A wire network of seven cells at flux 1/12 per square

· · 1 ·
2 3 4 5
6 7 · ·

Equal digits mark the unit squares of one cell, and thin wires follow the cells' outlines. With f = 1/12 flux quanta per square, bound the lowest eigenvalue λ of (−i d/ds − a)², where a is the vector potential along a wire and junctions are Kirchhoff. In a superconductor, λ sets the Little–Parks shift of Tc.

Bounds are rounded outwards (lower ones down, upper ones up). Percentages come from the printed bounds.

From the picture's lower left corner, the junctions are at A(1, 2), B(2, 2), C(3, 2), D(0, 1), E(1, 1), F(2, 1), G(3, 1), H(1, 0). A ring of length P whose flux is δ from an integer costs at least (2πδ/P)². Share out each wire's kinetic energy among rings:

cells enclosed | wires | P | flux | level | share | share×level ≥
1 | BC BC′ | 4 | 1/12 | π²/576 | 1/2 | 0.0085
2 | AD AE DE | 4 | 1/12 | π²/576 | 1/2 | 0.0085
5 | CG CG′ | 4 | 1/12 | π²/576 | 1/2 | 0.0085
7 | EF EH FH | 4 | 1/12 | π²/576 | 1/2 | 0.0085
1, 4, 5 | BC′ BF CG′ FG | 8 | 1/4 | π²/256 | 1/2 | 0.0192
2, 3, 6 | AB AD BF DH EF EH | 8 | 1/4 | π²/256 | 1/2 | 0.0192
3, 4, 6, 7 | AB AE BC CG DE DH FG FH | 10 | 1/3 | π²/225 | 1/2 | 0.0219

No wire's shares may exceed 1 in all, and each wire collects share×level from every ring through it. The phase θ is for later.

wire | cells beside it | ℓ | θ = 2πf∫x dy | share used | cost per probability
AB | 3 | 1 | 0 | 1 | 0.0192 + 0.0219 = 0.0411
AD | 2 | 2 | 0 | 1 | 0.0085 + 0.0192 = 0.0277
AE | 2, 3 | 1 | −π/6 | 1 | 0.0085 + 0.0219 = 0.0304
BC | 1, 4 | 1 | 0 | 1 | 0.0085 + 0.0219 = 0.0304
BC′ | 1 | 3 | −π/6 | 1 | 0.0085 + 0.0192 = 0.0277
BF | 3, 4 | 1 | −π/3 | 1 | 0.0192 + 0.0192 = 0.0384
CG | 4, 5 | 1 | −π/2 | 1 | 0.0085 + 0.0219 = 0.0304
CG′ | 5 | 3 | −2π/3 | 1 | 0.0085 + 0.0192 = 0.0277
DE | 2, 6 | 1 | 0 | 1 | 0.0085 + 0.0219 = 0.0304
DH | 6 | 2 | 0 | 1 | 0.0192 + 0.0219 = 0.0411
EF | 3, 7 | 1 | 0 | 1 | 0.0085 + 0.0192 = 0.0277
EH | 6, 7 | 1 | −π/6 | 1 | 0.0085 + 0.0192 = 0.0277
FG | 4 | 1 | 0 | 1 | 0.0192 + 0.0219 = 0.0411
FH | 7 | 2 | −π/3 | 1 | 0.0085 + 0.0219 = 0.0304

The cheapest wire bounds the whole, so λ ≥ 0.0277, set by AD, BC′, CG′, EF and EH. From above, London's trial state has constant modulus. If its phase winds (0, 0, 0, 0, 0, 0, 0) times around the cells, its loop currents 2πj obey Kirchhoff's equations, with lengths as resistances and winding − flux as the source:

4j₁ − j₄ = −1/12
4j₂ − j₃ − j₆ = −1/12
−j₂ + 4j₃ − j₄ − j₇ = −1/12
−j₁ − j₃ + 4j₄ − j₅ = −1/12
−j₄ + 4j₅ = −1/12
−j₂ + 4j₆ − j₇ = −1/12
−j₃ − j₆ + 4j₇ = −1/12

Thus j ≈ (−0.03382, −0.04600, −0.05682, −0.05195, −0.03382, −0.04383, −0.04600), and Σj×(right side) ≈ 0.02602. Times 4π², over the total length 21, this gives λ ≤ 0.04892. The windings (0, 0, 0, 0, 0, 0, 1) give the next-lowest value, 0.4284.

Solving on each wire gives an exact count. The levels below k² number Σ⌊kℓ/π⌋ plus the negative pivots of the Hermitian matrix with diagonal Σ cot kℓ and off-diagonals −Σexp(iθ)/sin kℓ.

Here every kℓ is below π, so only the pivots count.

k | pivots, A to H | count
0.2201 | 11.1, 12.8, 8.66, 8.12, 11.7, 10.7, 2.61, 0.0021 | 0
0.2202 | 11.1, 12.8, 8.65, 8.12, 11.7, 10.7, 2.61, −0.0023 | 1

The count gives 0.048444 ≤ λ ≤ 0.048489. The rings reach 57% of that upper bound, and London's exceeds it by 0.89%.

The three methods at this and other fields:

flux f | rings' bound, best shares | λ | London's bound | windings
1/12 | 0.0297 | 0.048444 to 0.048489 | 0.0490 | (0, 0, 0, 0, 0, 0, 0)
1/6 | 0.111 | 0.184 to 0.185 | 0.196 | (0, 0, 0, 0, 0, 0, 0)
1/4 | 0.172 | 0.302 to 0.303 | 0.398 | (0, 0, 1, 0, 0, 0, 0)
1/3 | 0.148 | 0.398 to 0.399 | 0.527 | (0, 0, 0, 1, 0, 1, 0)
5/12 | 0.217 | 0.463 to 0.464 | 0.568 | (0, 1, 0, 1, 0, 0, 1)
1/2 | 0.333 | 0.430 to 0.431 | 0.565 | (0, 1, 0, 1, 0, 0, 1)